Building the Kantorovich potential of six electrons on 9 sites of a honeycomb lattice

A finite lattice model has six electrons, at most two per site. Along two unit vectors at 60°, the sites are A (1,0), B (3,0), C (1,1), D (2,1), E (0,2), F (3,2), G (0,3), H (1,3), J (1,4):

  A   B
   C D
  E     F
   G H
      J

The Coulomb pair energy 36/r is rounded to w = 36, 21, 18, 14, 12, 10, 9 at squared distances r² = 1, 3, 4, 7, 9, 12, 16. A pair on one site has w = 110. The mean occupations are ρ = A 0.55, B 1.75, C 0.65, D 0.95, E 0.45, F 0.55, G 0.35, H 0.45, J 0.3. A plan is a mixture of configurations (lists of occupied sites) with these means, and V is the least mean repulsion of any plan. No quantum state with these occupations has less.

The pair energies are
    A   B   C   D   E   F   G   H   J
A 110  18  36  21  21  10  14  12   9
B     110  21  36  14  18  12  14  10
C         110  36  36  14  21  18  12
D             110  21  21  18  21  14
E                 110  12  36  21  14
F                     110  14  21  18
G                         110  36  21
H                             110  36
J                                 110

Given any potential u on the sites, call a configuration's repulsion minus its sum of u its net energy. If c is the lowest of the 1554 net energies, averaging gives V ≥ c + Σ u_i ρ_i. Start from the Hartree potential Σ_j w_ij ρ_j, rounded: u = A 163, B 280, C 205, D 243, E 162, F 152, G 144, H 157, J 116. The lowest is BBCDFH, with c = 419 − 280 − 280 − 205 − 243 − 152 − 157 = −898, so V ≥ −898 + 1256.1 = 358.1.

If every lowest configuration has at most k electrons in a set S, but ρ(S) > k, raising u on S by δ gains δ(ρ(S) − k), until a fuller configuration ties. Each step scans many sets for an S with a large gain. It lists the configurations that are lowest, then one that ties with them soonest and its present net energy.
1. S = J has ρ = 0.3 but gets none from BBCDFH. BBCDEJ has 1 there, at 405 − 280 − 280 − 205 − 243 − 162 − 116 = −881, so δ = 17. Now u = (163, 280, 205, 243, 162, 152, 144, 157, 133), c = −898, V ≥ 363.2.
2. S = ACEFGHJ has ρ = 3.3 but gets 3 from BBCDEJ, BBCDFH, BBCDFJ. ABCDFH has 4 there, at 317 − 163 − 280 − 205 − 243 − 152 − 157 = −883, so δ = 15. Now u = (178, 280, 220, 243, 177, 167, 159, 172, 148), c = −943, V ≥ 367.7.
3. S = ABG has ρ = 2.65 but gets 2 from ABCDFH, BBCDEJ, BBCDFH, BBCDFJ. ABBCDH has 3 there, at 432 − 178 − 280 − 280 − 220 − 243 − 172 = −941, so δ = 2. Now u = (180, 282, 220, 243, 177, 167, 161, 172, 148), c = −947, V ≥ 369.
4. S = EFGHJ has ρ = 2.1 but gets at most 2 from ABBCDH, ABBCDJ, ABCDFH, BBCDEJ, BBCDFG, BBCDFH, BBCDFJ. ABDEFH has 3 there, at 281 − 180 − 282 − 243 − 177 − 167 − 172 = −940, so δ = 7. Now u = (180, 282, 220, 243, 184, 174, 168, 179, 155), c = −961, V ≥ 369.7.
5. S = ABGHJ has ρ = 3.4 but gets at most 3 from ABCDFH, ABDEFH, ABDEFJ, BBCDEJ, BBCDFG, BBCDFH, BBCDFJ, BCDEFJ. ABBDEJ has 4 there, at 366 − 180 − 282 − 282 − 243 − 184 − 155 = −960, so δ = 1. Now u = (181, 283, 220, 243, 184, 174, 169, 180, 156), c = −964, V ≥ 370.1.
6. S = ABCEFGHJ has ρ = 5.05 but gets 5 from ABBDEJ, ABCDFH, ABDEFH, ABDEFJ, BBCDEJ, BBCDFG, BBCDFH, BBCDFJ, BBCDGJ. ABBCFH has 6 there, at 363 − 181 − 283 − 283 − 220 − 174 − 180 = −958, so δ = 6. Now u = (187, 289, 226, 243, 190, 180, 175, 186, 162), c = −994, V ≥ 370.4.
7. S = ABCDEGH has ρ = 5.15 but gets at most 5 from ABBCFH, ABBDEJ, ABCDFH, ABDEFH, ABDEFJ, BBCDEJ, BBCDFG, BBCDFH, BBCDFJ, BBCDGJ, BBCEFH, BBCEFJ. ABBDEH has 6 there, at 391 − 187 − 289 − 289 − 243 − 190 − 186 = −993, so δ = 1. Now u = (188, 290, 227, 244, 191, 180, 176, 187, 162), c = −999, V ≥ 370.55.

The lowest configurations can now be mixed into ρ, and such a plan attains the bound:
probability | configuration | repulsion | sum of u
0.25 | BBCDFG | 408 | 1407
0.2 | ABCDFH | 317 | 1316
0.15 | ABBDEH | 391 | 1390
0.15 | ABBDEJ | 366 | 1365
0.1 | BBCDGJ | 390 | 1389
0.05 | ABDEFH | 281 | 1280
0.05 | BBCDEJ | 405 | 1404
0.05 | BBCEFH | 366 | 1365
Hence V = 0.25·408 + 0.2·317 + 0.15·391 + 0.15·366 + 0.1·390 + 0.05·281 + 0.05·405 + 0.05·366 = 370.55, which is 257.68 below the mean field, ½Σ_ij w_ij ρ_i ρ_j ≈ 628.23. Relative to that 257.68, the gap was 4.8% initially, 1.1% after step 2, 0.33% after step 4 and 0.058% after step 6.